Cutting a 16-site piece of the square lattice into fragments: lower bounds in the Hubbard model

The sites, with one orbital each, lie on a square grid:

         1   2
 3   4   5   6       7   8
     9  10  11  12  13  14
                    15  16

The 20 nearest-neighbour bonds are 1–2, 3–4–5–6, 7–8, 9–10–11–12–13–14, 15–16, 1–5, 2–6, 4–9, 5–10, 6–11, 7–13, 8–14, 13–15 and 14–16. The Hamiltonian is H = −t Σ hᵢⱼ + U Σ nᵢ↑nᵢ↓, where hᵢⱼ = Σσ (c†ᵢσ cⱼσ + h.c.) hops along a bond. Here t = 1 and U = 4, so energies are in units of t.

We bound E₀, the lowest energy of this finite lattice model with 16 electrons, using interacting pieces of at most six sites.

Bounds are rounded outwards (lower ones down, upper ones up, after a tiny safety margin that can shift even round values), unless marked “about”. Gaps and percentages come from the printed numbers.

From above, the best determinant found, which breaks spin symmetry with |n↑ − n↓| up to 0.88, gives −8.632 and a matrix-product state of bond dimension 200 gives E₀ ≤ −10.002, with a hopping energy of −16.3. For a lower bound, put xᵢ = nᵢ − 1 and qᵢ = xᵢ²/2. Since Σxᵢ = 0, the on-site terms equal 4Σqᵢ. If H is cut into pieces, E₀ is at least the sum of their lowest eigenvalues, each taken over all electron numbers N and spins S (Anderson's bound).

Start with the bonds. Each term is shared equally among those of the 20 pieces that contain it. Like pieces share a row.

piece | how many | N, S | energy ≥
−h₁₂ + 2(q₁ + q₂) | 3 | 2, 0 | −1.2361
−h₁₅ + 2q₁ + q₅ | 4 | 2, 0 | −1.3861
−h₂₆ + 2q₂ + (4/3)q₆ | 6 | 2, 0 | −1.3334
−h₃₄ + 4q₃ + (4/3)q₄ | 1 | 2, 0 | −1.0704
−h₄₅ + (4/3)q₄ + q₅ | 4 | 2, 0 | −1.5001
−h₆,₁₁ + (4/3)(q₆ + q₁₁) | 2 | 2, 0 | −1.4416

So E₀ ≥ −3×1.2361 − 4×1.3861 − 6×1.3334 − 1.0704 − 4×1.5001 − 2×1.4416 = −27.2071. The pieces' ground states disagree: ⟨q₄⟩ is 0.111 in {3, 4} but 0.180 in {4, 5} (the symmetry-averaged trial state has 0.114). Moving a little of a term to the piece where it contributes the higher energy raises the sum.

The next table tunes the shares, then adds a free-electron piece that spans the whole graph (its minimum is −Σ|one-electron levels|), and then lets overlapping pieces trade terms Sᵢ·Sⱼ, xᵢxⱼ and longer hops that cancel in the sum. A piece that lies inside a larger one is dropped. A linking piece is a bond that those rings miss, with its neighbours if that makes at most six.

pieces | how many | sites in each | equal | tuned | free piece | trades | gap/hopping energy | seconds
bonds | 20 | 2 | −27.21 | −27.09 | −17.62 | −17.62 | 47% | 1.6
stars (a site and its neighbours) | 15 | 3–5 | −15.53 | −13.15 | −13.07 | −12.92 | 18% | 2.5
connected triples | 35 | 3 | −18.29 | −16.55 | −14.79 | −14.74 | 29% | 7.3
squares with linking pieces | 8 | 4–6 | −13.51 | −12.07 | −12.07 | −11.77 | 11% | 5.7
connected sets of four | 57 | 4 | −17.52 | −12.23 | −12.23 | −11.76 | 11% | 43
fused squares (joined in pairs where they share a bond) with linking pieces | 6 | 4–6 | −12.93 | −11.18 | −11.18 | −10.92 | 5.6% | 12

For the fused squares with linking pieces, the three steps remove 60%, 0% and 9% of the equal shares' gap. Without the free piece, the tuned bonds do worse than simply dropping U, which gives about −20.66.

Here is a whole certificate on the fused squares with linking pieces, with the shares from the column “tuned” rounded. A piece's slack is its mean in the trial state less its bound.

piece | copies | N, S | energy ≥ | slack
−(h₁₂ + h₁₅ + h₂₆) − 0.9h₅₆ − 0.2h₅,₁₀ − 0.4h₆,₁₁ + 4(q₁ + q₂) + 2.5q₅ + 3.8q₆ − 0.1(q₁₀ + q₁₁) | 1 | 6, 0 | −2.403 | 0.221
−h₃₄ − 0.6h₄₅ − 0.4h₄₉ + 4q₃ + 3.5q₄ | 1 | tie, 3 to 5 electrons | −1.270 | 0.109
−0.4(h₄₅ + h₁₀,₁₁) − 0.6h₄₉ − 0.1(h₅₆ + h₆,₁₁) − 0.8h₅,₁₀ − h₉,₁₀ + 0.5q₄ + 1.5q₅ − 0.1q₆ + 4q₉ + 3.8q₁₀ + 0.3q₁₁ | 1 | 6, 0 | −1.880 | 0.323
−0.5h₆,₁₁ − 0.6h₁₀,₁₁ − 0.8h₁₁,₁₂ − 0.1h₁₂,₁₃ + 0.3(q₆ + q₁₀) + 3.8q₁₁ + 1.9q₁₂ − 0.1q₁₃ | 1 | 4, 1 or 6, 1 | −1.266 | 0.257
−(h₇₈ + h₈,₁₄ + h₁₄,₁₆ + h₁₅,₁₆) − 0.5(h₇,₁₃ + h₁₃,₁₅) − 0.7h₁₃,₁₄ + 3.7(q₇ + q₁₅) + 4(q₈ + q₁₄ + q₁₆) − 0.6q₁₃ | 1 | 6, 0 | −3.121 | 0.075
−0.5(h₇,₁₃ + h₁₃,₁₅) − 0.2h₁₁,₁₂ − 0.9h₁₂,₁₃ − 0.3h₁₃,₁₄ + 0.3(q₇ + q₁₅) + 2.1q₁₂ + 4.7q₁₃ | 1 | 6, 1 | −1.311 | 0.262

So E₀ ≥ −2.403 − 1.270 − 1.880 − 1.266 − 3.121 − 1.311 = −11.251. The slacks add up to 1.247, which is this certificate's gap up to rounding, and 26% of that lies in the piece on {4, 5, 6, 9, 10, 11}. The best entry in the table of all the cuts gives −10.92 ≤ E₀ ≤ −10.002.